Counting the bound states of a well between two plateaus

(a) A particle on the line has H = −d²/dx² + V with V = −(1/4) tanh³x + 12 tanh²x + 9 tanh x (ħ²/2m = 1). How many levels E₀ < E₁ < … lie below the continuum? Also enclose the highest of them.
(b) As in (a), with V = −4 tanh³x + 12 tanh²x + 9 tanh x.

Bounds are rounded outwards (lower ones down, upper ones up). Gaps and percentages come from the rounded numbers as printed.

(a) Put t = tanh x ∈ (−1, 1), so that t′ = 1 − t² and V = −t³/4 + 12t² + 9t, which tends to 13/4 on the left and 83/4 on the right. The continuum starts at 13/4, which is also the min–max value of any level that doesn't exist.

The Rosen–Morse potential V₀ = 12t² + 8t has levels eₙ = 12 − (3 − n)² − 16/(3 − n)² while 3 − n > 2, and a continuum from 4. Since
  V − V₀ + 3/4 = −t³/4 + t + 3/4 = (t + 1)[(t + 1)(1/2 − t/4) + 1/4] ≥ 0
min–max gives E₁ ≥ 4 − 3/4 = 13/4. So there is at most one level.

Take ψ = φ = e^(−3x/2) sech³x, so that ψ′/φ = −3t − 3/2. Averaging over the normalized φ², (n + 6)⟨tⁿ⁺¹⟩ = n⟨tⁿ⁻¹⟩ − 3⟨tⁿ⟩, so ⟨t⟩ = −1/2, ⟨t²⟩ = 5/14 and ⟨t³⟩ = −29/112. Then
  kinetic = ⟨9t² + 9t + 9/4⟩ = 45/14 − 9/2 + 9/4 = 27/28
  potential = ⟨−t³/4 + 12t² + 9t⟩ = 29/448 + 30/7 − 9/2 = −67/448
and E₀ ≤ 27/28 − 67/448 = 365/448 < 0.8148. That is below 13/4, so the count is exactly one.

For real W(x), integrating ‖ψ′ + Wψ‖² by parts gives H = A†A + U, with A = d/dx + W and U = V + W′ − W². As A†A ≥ 0, E₀ ≥ inf U, and a number lies under U if the difference can be written with no negative term. With W = bt + a, U = −t³/4 + (−b² − b + 12)t² + (9 − 2ab)t + b − a², and inf U is largest near a = 1.46 and b = 3.00. For W = 3t + 22/15,
  W′ = 3 − 3t² and W² = 9t² + 44t/5 + 484/225
  U = −t³/4 + t/5 + 191/225
  U − 1393/1800 = −t³/4 + t/5 + 3/40 = (1/4)(t + 1/2)²(1 − t) + (1/80)(t + 1) ≥ 0
so E₀ ≥ 1393/1800 > 0.7738.

So 0.7738 ≤ E₀ ≤ 0.8148, a gap of 1.7% of its binding energy (2.44). Numerically (uncertified) E₀ ≈ 0.81338. On the same scale the lower bound misses it by 1.6%, and the upper by 0.058%.

(b) Put t = tanh x ∈ (−1, 1), so that t′ = 1 − t² and V = −4t³ + 12t² + 9t, which tends to 7 on the left and 17 on the right. The continuum starts at 7, which is also the min–max value of any level that doesn't exist.

The Rosen–Morse potential V₀ = 3604t²/225 + 212t/45 has levels eₙ = 3604/225 − (53/15 − n)² − (11236/2025)/(53/15 − n)² while 53/15 − n > √530/15, and a continuum from 848/75. Since
  V − V₀ + 323/75 = −4t³ − 904t²/225 + 193t/45 + 323/75 = (t + 1)[(1 − t)(4t + 904/225) + 13/45] ≥ 0
min–max gives E₂ ≥ 848/75 − 323/75 = 7. So there are at most two levels.

Take φ = e^(−3x/2) (sech x)^(5/2) and the orthogonal χ = (t + 3/5)φ. Matrix elements are taken as (g, Hh) = ∫(g′h′ + Vgh). Averaging over the normalized φ², (n + 5)⟨tⁿ⁺¹⟩ = n⟨tⁿ⁻¹⟩ − 3⟨tⁿ⟩, so ⟨t⟩ = −3/5, ⟨t²⟩ = 7/15, ⟨t³⟩ = −13/35, ⟨t⁴⟩ = 11/35 and ⟨t⁵⟩ = −17/63. Then
  (φ, Hφ) = ⟨−4t³ + 73t²/4 + 33t/2 + 9/4⟩ = 52/35 + 511/60 − 99/10 + 9/4 = 247/105
  (φ, Hχ) = ⟨−4t⁴ + 367t³/20 + 579t²/20 + 193t/20 − 3/20⟩ = −44/35 − 4771/700 + 1351/100 − 579/100 − 3/20 = −88/175
  (χ, Hχ) = ⟨−4t⁵ + 389t⁴/20 + 1074t³/25 + 1171t²/50 + 66t/25 + 1/100⟩ = 68/63 + 4279/700 − 13962/875 + 8197/750 − 198/125 + 1/100 = 4654/7875
  ‖χ‖² = ⟨t² + 6t/5 + 9/25⟩ = 7/15 − 18/25 + 9/25 = 8/75
The Ritz values solve (E − 247/105)(E − 2327/420) = 2904/1225, so E₀ ≤ 221/56 − √((1339/840)² + 2904/1225) < 1.731 and E₁ ≤ 221/56 + √((1339/840)² + 2904/1225) < 6.163. That is below 7, so the count is exactly two.

The Rosen–Morse potential V₀ = 221t²/16 + 39t/8 has levels eₙ = 221/16 − (13/4 − n)² − (1521/256)/(13/4 − n)² while 13/4 − n > √39/4, and a continuum from 143/16. Since
  V − V₀ + 39/16 = −4t³ − 29t²/16 + 33t/8 + 39/16 = 4(t + 3/4)²(1 − t) + (3/16)(t + 1)² ≥ 0
min–max gives E₁ ≥ 1091/144 − 39/16 = 185/36.

So 5.138 ≤ E₁ ≤ 6.163, a gap of 117% of its binding energy (0.876). Numerically (uncertified) E₁ ≈ 6.1244. On the same scale the lower bound misses it by 113%, and the upper by 4.4%.